Bazley's bounds for a two-electron quantum dot

Two electrons in ℝ² have H = ½(p₁² + p₂² + r₁² + r₂²) + V in oscillator units, with V = 5/r at distance r. In effective atomic units that is ω = 1/25. E is the second level with relative angular momentum 0 (a singlet) and an unexcited centre of mass.

Bounds are rounded outwards (lower ones down, upper ones up). Gaps and other percentages come from the printed numbers.

Write the state as f(r) times the free exp(−r²/4). On f, H = 2 + K + V, and means ⟨…⟩ have the weight r exp(−r²/2). Here Krᵏ = k rᵏ − k² rᵏ⁻², so Kr² = −4 + 2r² and Kr⁴ = −16r² + 4r⁴. ⟨Krᵏ⟩ = 0 and ⟨r⟩ = μ = √(π/2) ≈ 1.253314 give ⟨r⁻¹⟩ = μ, ⟨r²⟩ = 2, ⟨r³⟩ = 3μ, ⟨r⁴⟩ = 8, ⟨r⁵⟩ = 15μ, ⟨r⁶⟩ = 48, ⟨r⁷⟩ = 105μ, ⟨r⁸⟩ = 384 and ⟨r⁹⟩ = 945μ.

K has eigenfunctions f₀ = 1, f₁ = 1 − (1/2)r² and f₂ = 1 − r² + (1/8)r⁴, at 0, 2 and 4, and ⟨f₁²⟩ = ⟨1 − r² + (1/4)r⁴⟩ = 1 − 2 + 2 = 1 and ⟨f₂²⟩ = ⟨1 − 2r² + (5/4)r⁴ − (1/4)r⁶ + (1/64)r⁸⟩ = 1 − 4 + 10 − 12 + 6 = 1. If P projects on the first n, Schwarz's inequality gives Bazley's V ≥ P(PV⁻¹P)⁻¹P. K plus this smaller operator is an n × n matrix with all other levels untouched, so its levels are lower bounds. V⁻¹ = r/5 needs
⟨f₀|r|f₀⟩ = ⟨r⟩ = μ
⟨f₀|r|f₁⟩ = ⟨r − (1/2)r³⟩ = μ − (3/2)μ = −(1/2)μ
⟨f₁|r|f₁⟩ = ⟨r − r³ + (1/4)r⁵⟩ = μ − 3μ + (15/4)μ = (7/4)μ
⟨f₀|r|f₂⟩ = ⟨r − r³ + (1/8)r⁵⟩ = μ − 3μ + (15/8)μ = −(1/8)μ
⟨f₁|r|f₂⟩ = ⟨r − (3/2)r³ + (5/8)r⁵ − (1/16)r⁷⟩ = μ − (9/2)μ + (75/8)μ − (105/16)μ = −(11/16)μ
⟨f₂|r|f₂⟩ = ⟨r − 2r³ + (5/4)r⁵ − (1/4)r⁷ + (1/64)r⁹⟩ = μ − 6μ + (75/4)μ − (105/4)μ + (945/64)μ = (145/64)μ.
Normalized, V⁻¹ ≈ [[0.2507, −0.1253, −0.03133], [−0.1253, 0.4387, −0.1723], [−0.03133, −0.1723, 0.5679]], which is inverted before rounding.
For n = 2, inverting and adding K gives [[4.654, 1.330], [1.330, 4.660]], with second eigenvalue 4.657 + √(0.003² + 1.330²) ≈ 5.987. Merging all its eigenvalues, 3.327 and 5.987, with the untouched 4, 6, … leaves E − 2 ≥ 4.000.
For n = 3, inverting and adding K gives [[4.9535, 1.7287, 0.7979], [1.7287, 5.1915, 1.0638], [0.7979, 1.0638, 6.1277]], with second eigenvalue 5.109 < 6, so E − 2 ≥ 5.108.

From above, ⟨1/r − (1/2)r⟩ = μ − (1/2)μ = (1/2)μ and ⟨1/r − r + (1/4)r³⟩ = μ − μ + (3/4)μ = (3/4)μ give the Ritz matrix [[6.267, 3.133], [3.133, 6.700]], with second eigenvalue 6.4835 + √(0.2165² + 3.133²) ≈ 9.624. Here are the bounds on E − 2, with gaps relative to V's shift of this level, about 3.12.
n | lower | upper | gap
2 | 4.000 | 9.625 | 180%
3 | 5.108 | 5.131 | 0.74%
4 | 5.113 | 5.125 | 0.38%
8 | 5.1143 | 5.1225 | 0.26%
16 | 5.1156 | 5.1206 | 0.16%
32 | 5.1167 | 5.1197 | 0.096%
The last step divides the gap by 0.16/0.096 ≈ 1.7 ≈ 2^0.8, and 71% of the rest is the lower bound's, measured from the middle of the final enclosure. Even functions miss the cusp f′(0)/f(0) = 5. Inner projections and Rayleigh–Ritz on 8 powers of r, odd ones included (40 ms), give 5.11882670080 ≤ E − 2 ≤ 5.11882670085. Altogether 7.11882670080 ≤ E ≤ 7.11882670085.